Effective mass along ∇z from the ground state's density, in a tetragonal lattice with space group P4̄2m

In the infinite continuum, H = −∇² + (∇²√ρ)/√ρ has ground state √ρ, where

ρ = 1 + 0.35 C₁ − 0.1 C₂ − 0.7 C₃
C₁ = cos z
C₂ = cos x + cos y
C₃ = sin x sin y sin z

The coordinates are the phases of the reciprocal basis vectors, in which ∇² = ∂x² + ∂y² + 0.75∂z². For small k along ∇z the lowest band is φ|k|². Bound φ = m/m*, which is also a mean-field condensate's superfluid fraction at this density.

Bounds are rounded outwards (lower ones down, upper ones up). Percentages come from the printed numbers.

For periodic u, the state √ρ exp(iκ(z + u)) has energy κ²J, where J = ⟨ρ|∇(z + u)|²⟩ is a mean over the cell. The best u is exact to order κ², so φ = min J/0.75. Subdividing the cell proves 0.2 ≤ ρ ≤ 1.8, so φ ≥ 0.2. By Cauchy–Schwarz, any conserved current also gives a lower bound. A uniform one gives φ ≥ 1/⟨1/ρ⟩ ≥ 0.83, and straight streamlines (Leggett) the mean of each line's harmonic mean, φ ≥ 0.86. At fixed z, ρ averages to 1 + 0.35 cos z, so the best u(z) gives the harmonic mean of that, φ ≤ 0.937.

Any u has a residual r = ∇·ρ∇(z + u), and correcting it would lower J by exactly ⟨r (−∇·ρ∇)⁻¹ r⟩. Replacing ρ there by its extremes puts the minimum between J − R/0.2 and J − R/1.8, where R = ⟨r (−∇²)⁻¹ r⟩. These nine waves are needed, with −∇²f = tf:

wave | t | mean square
f₁ = sin z | 0.75 | 1/2
f₂ = sin x sin y cos z | 2.75 | 1/8
f₃ = cos x sin z + cos y sin z | 1.75 | 1/2
f₄ = sin x sin y | 2 | 1/4
f₅ = sin 2z | 3 | 1/2
f₆ = sin x sin y cos 2z | 5 | 1/8
f₇ = sin 2x sin y cos z + sin x sin 2y cos z | 5.75 | 1/4
f₈ = cos 2x sin 2z + cos 2y sin 2z | 7 | 1/2
f₉ = cos 2x cos 2y sin 2z | 11 | 1/8

∇z·∇C₁ = −0.75 f₁, ∇z·∇C₂ = 0 and ∇z·∇C₃ = 0.75 f₂. So u = 0 has r = −0.2625 f₁ − 0.525 f₂ and R = 0.2625²×(1/2)/0.75 + 0.525²×(1/8)/2.75 ≈ 0.05847, giving 0.610 ≤ φ ≤ 0.957, which gains nothing from below. Next vary u in f₁ and f₂.

−∇·(C₁∇f₁) = (3/4) f₅
−∇·(C₂∇f₁) = (3/4) f₃
−∇·(C₃∇f₁) = −(3/4) f₆
−∇·(C₁∇f₂) = f₄ + (7/4) f₆
−∇·(C₂∇f₂) = (15/8) f₇
−∇·(C₃∇f₂) = (3/16) f₅ − (7/16) f₈ + (11/16) f₉

With coefficients c₁ and c₂, J = 0.75 + 0.2625 c₁ + 0.13125 c₂ + 0.375 c₁² + 0.34375 c₂². Near its minimum, u = −0.35 f₁ − 0.19 f₂ has J ≈ 0.6915 and
r = −0.0025 f₂ − 0.02625 f₃ + 0.0665 f₄ + 0.0669375 f₅ + 0.300125 f₆ − 0.035625 f₇ + 0.0581875 f₈ − 0.0914375 f₉.
Then R ≈ 0.00414 (its largest parts being 54% from f₆, 18% from f₅ and 13% from f₄), so 0.894 ≤ φ ≤ 0.919. The best u has the symmetry of ∇z·∇ρ, and all such waves up to a cutoff give:

symmetrized waves in u | J/0.75 ≤ | φ ≥ | φ ≤ | width/(1 − φ) | time
5 with t ≤ 2.75 | 0.922 | 0.897 | 0.919 | 26% | 1 ms
11 with t ≤ 5 | 0.9167 | 0.9115 | 0.9161 | 5.4% | 0.9 ms
25 with t ≤ 10 | 0.9159 | 0.9140 | 0.9157 | 2.0% | 2 ms
56 with t ≤ 17.75 | 0.91542 | 0.91526 | 0.91540 | 0.17% | 2 ms
127 with t ≤ 31.75 | 0.9153727 | 0.9153621 | 0.9153715 | 0.011% | 3 ms
282 with t ≤ 54.75 | 0.91536952 | 0.91536897 | 0.91536946 | 0.00058% | 19 ms

So 1.09245506 ≤ m*/m ≤ 1.09245565. Second order in ρ − 1 gives 1 − 0.05847/0.75, which is provably too high, by about 7.9% of 1 − φ. Along ∇x, φ lies in [0.9702, 0.9703], so that direction is lighter.

Changing the modulation gives:

ρ | second order | certified φ
1 + 0.175 C₁ − 0.05 C₂ − 0.35 C₃ | 0.9805 | [0.9801, 0.9802]
1 − 0.1 C₂ − 0.7 C₃ | 0.9833 | [0.9825, 0.9826]
1 + 0.35 C₁ − 0.7 C₃ | 0.9220 | [0.9159, 0.9160]
1 + 0.35 C₁ − 0.1 C₂ | 0.9388 | [0.9364, 0.9365]